Sums of squares for the gap of a 6-state chain with a matrix-product ground state

On an infinite chain with the states |0⟩, |1⟩, |2⟩, |3⟩, |4⟩, |5⟩, Ω has amplitudes ⋯A(s₁)A(s₂)⋯, where
A(0) = [[0,0,1], [0,0,0], [0,0,0]]
A(1) = [[0,0,0], [0,0,0], [1,0,0]]
A(2) = [[1,0,0], [0,−2,0], [0,0,2]]
A(3) = [[0,1,0], [0,0,−1], [0,0,0]]
A(4) = [[2,0,0], [0,0,0], [0,0,−1]]
A(5) = [[0,0,0], [0,0,0], [0,2,0]]
In H = Σhᵢ, each h projects 2 adjacent sites on the kernel of their density matrix in Ω. Bound the bulk gap Δ.

All bounds are rounded outwards (lower ones down, upper ones up). The percentage width comes from the printed bounds, as does the factor after “at least”, which is rounded down.

The entries of A(s₁)A(s₂) give the 2-site states that occur in Ω:
(1,1): |01⟩ + |22⟩ + 2|24⟩ + 2|42⟩ + 4|44⟩
(1,2): 2|05⟩ + |23⟩ − 2|32⟩ + 2|43⟩
(1,3): 2|02⟩ − |04⟩ + |20⟩ − |33⟩ + 2|40⟩
(2,1): −|31⟩
(2,2): 4|22⟩ − 2|35⟩
(2,3): 2|23⟩ − 2|32⟩ + |34⟩
(3,1): |12⟩ + 2|14⟩ + 2|21⟩ − |41⟩
(3,2): |13⟩ + 4|25⟩ − 2|45⟩ − 4|52⟩
(3,3): |10⟩ + 4|22⟩ − 2|24⟩ − 2|42⟩ + |44⟩ − 2|53⟩
They span 9 of 36 dimensions. Products of length 2 span all 3×3 matrices and 3 sites have exactly 9 zero-energy states. So on any longer stretch those differ only by their end indices, and Ω is the infinite chain's only one. The range of h, split into the parts P that it does not mix, is the orthogonal complement, spanned by these vectors:
P₁: |00⟩; |03⟩; |11⟩; |15⟩; |30⟩; |50⟩; |51⟩; |54⟩; |55⟩
P₂: |24⟩ − |42⟩; 2|10⟩ + |53⟩; 2|01⟩ − |24⟩ + |53⟩; 2|01⟩ + |10⟩ + |24⟩ − |44⟩ − |53⟩; |01⟩ − |10⟩ + |22⟩ + |24⟩ + 2|35⟩ − |44⟩
P₃: |02⟩ − |40⟩; |04⟩ + |20⟩; |04⟩ − |33⟩; |02⟩ − |20⟩ + |33⟩
P₄: |05⟩ − |43⟩; |05⟩ + |32⟩ + 2|34⟩; |05⟩ + 2|23⟩ + 2|32⟩
P₅: |12⟩ + |41⟩; |14⟩ − |21⟩; |12⟩ − |14⟩ − |41⟩
P₆: |25⟩ + |52⟩; 2|13⟩ + |45⟩; |25⟩ + 2|45⟩

The transfer map E(X) = ΣA(s)XA(s)ᵀ is [[5,1,1], [0,4,1], [1,4,5]] on X₁₁,X₂₂,X₃₃, [[−2,−1], [0,−4]] on X₁₂,X₂₃ (likewise transposed) and 0 on X₁₃ (likewise transposed). From (x + 4)²(x + 2)²x²(x − 7)(x² − 7x + 11) = 0 its top eigenvalue is λ = 7, with left eigenvector L = diag(1, 3, 2) and right R = diag(2, 1, 3). The next in modulus is 4.618, so the correlation length is 2.40.

One site has density matrix [[3,0,0,0,0,0], [0,4,0,0,0,0], [0,0,38,0,−8,0], [0,0,0,10,0,0], [0,0,−8,0,14,0], [0,0,0,0,0,8]]/77. A single mode Σₓe^(ikx)(Oₓ − ⟨O⟩)Ω is orthogonal to Ω, so Δ is at most its energy f/S, where f and S are the Fourier sums over all x of ⟨O₀†HOₓ⟩ and of the connected Cₓ = ⟨O₀†Oₓ⟩. Cₓ and S come from unrounded values. The 9 best distinct bounds from the |s⟩⟨t|, with k the best multiple of π/2 or π/3 for each O:
O | ⟨O⟩ | C₀, C₁, C₂ | f | k | S | Δ ≤
|0⟩⟨0| | 3/77 | 222/5929, −9/5929, −30/41503 | 0.0485 − (150/5929) cos k | 0 | 0.0310 | 0.749
|1⟩⟨1| | 4/77 | 292/5929, −16/5929, −68/41503 | 0.054745 − (20/539) cos k | 0 | 0.034652 | 0.510
|2⟩⟨2| | 38/77 | 0.250, 162/5929, 0.0178 | 0.327 − 0.0982 cos k | 0 | 0.408 | 0.561
|2⟩⟨3| | 0 | 10/77, −38/539, 2/49 | 0.0881 − 0.0140 cos k | π | 178/385 | 0.221
|2⟩⟨4| | −8/77 | 0.171, 288/5929, 0.0242 | 0.190 − 0.0172 cos k | 0 | 0.387 | 0.447
|2⟩⟨5| | 0 | 8/77, −32/539, 128/3773 | 0.0646 − 0.0146 cos k | π | 8/21 | 0.208
|3⟩⟨2| | 0 | 38/77, −38/539, 2/49 | 0.5744 + 0.1096 cos k | π | 318/385 | 0.563
|4⟩⟨4| | 2/11 | 18/121, 222/5929, 0.0247 | 0.181 − 0.0228 cos k | 0 | 0.369 | 0.429
|5⟩⟨2| | 0 | 38/77, −32/539, 128/3773 | 0.6574 + 0.1231 cos k | π | 178/231 | 0.694
Optimizing a plane wave of one tensor B that replaces the A's on 1, 2 sites (45, 270 parameters, 0.3 s) gives Δ ≤ 0.0749, 0.0725 at k = 0.

Lower bounds. Let εₘ be the least nonzero level of m consecutive terms with open ends. Terms more than 1 apart commute, so their products are ≥ 0, and ‖h‖ ≤ 1. Squaring the block and adding its translates, as Knabe did, then gives Δ ≥ (mεₘ − 1)/(m − 1), which no length below makes positive. More flexibly, a semidefinite program makes Σᵢⱼhᵢhⱼ/(m − |i − j|) − γΣhᵢ/m + Y⊗1 − 1⊗Y ≥ 0 on the block, where Y acts on the excited states of m − 1 terms, within each class of strings that they connect. Over all translates Y cancels and only distant products are missing, so H² ≥ γH and Δ ≥ γ.
m | largest matrix | εₘ ≥ | unknowns in Y | γ | seconds
2 | 37 | 0.2926 | 52 | fails (≈ −0.11) | 0.1
3 | 192 | 0.2167 | 2254 | 0.0387 | 10

What mattered at m = 3. Each version of that inequality is limited by a worst block state (uncertified), whose products at distance 0, 1, … add up to about the best γ, in units of its energy. With Y = 0 it has 28, 52, 20% of its energy on successive terms, whereas Y forces equal shares.
version | % of its energy in the leading parts of h | products by distance | γ
Y = 0 | P₄: 37, P₃: 20, P₂: 20, P₁: 14, the rest: 9 | 1.000, −1.184, 0.036 | none
no products beyond distance 1 | P₄: 35, P₃: 28, P₂: 18, P₁: 11, the rest: 8 | 1.000, −1.006 | none
full | P₃: 33, P₅: 30, P₂: 25, P₄: 11, the rest: 1 | 1.0000, −0.9702, 0.0089 | 0.0387
The best trial state puts <1, 24, 30, 12, 29, 5% of its energy in P₁, P₂, P₃, P₄, P₅, P₆.

So 0.0387 ≤ Δ ≤ 0.0725, a width of 47% of the upper bound. The level ε₃ exceeds Δ by a factor of at least 2.9. A ring of 5 sites has gap 0.0598 (uncertified).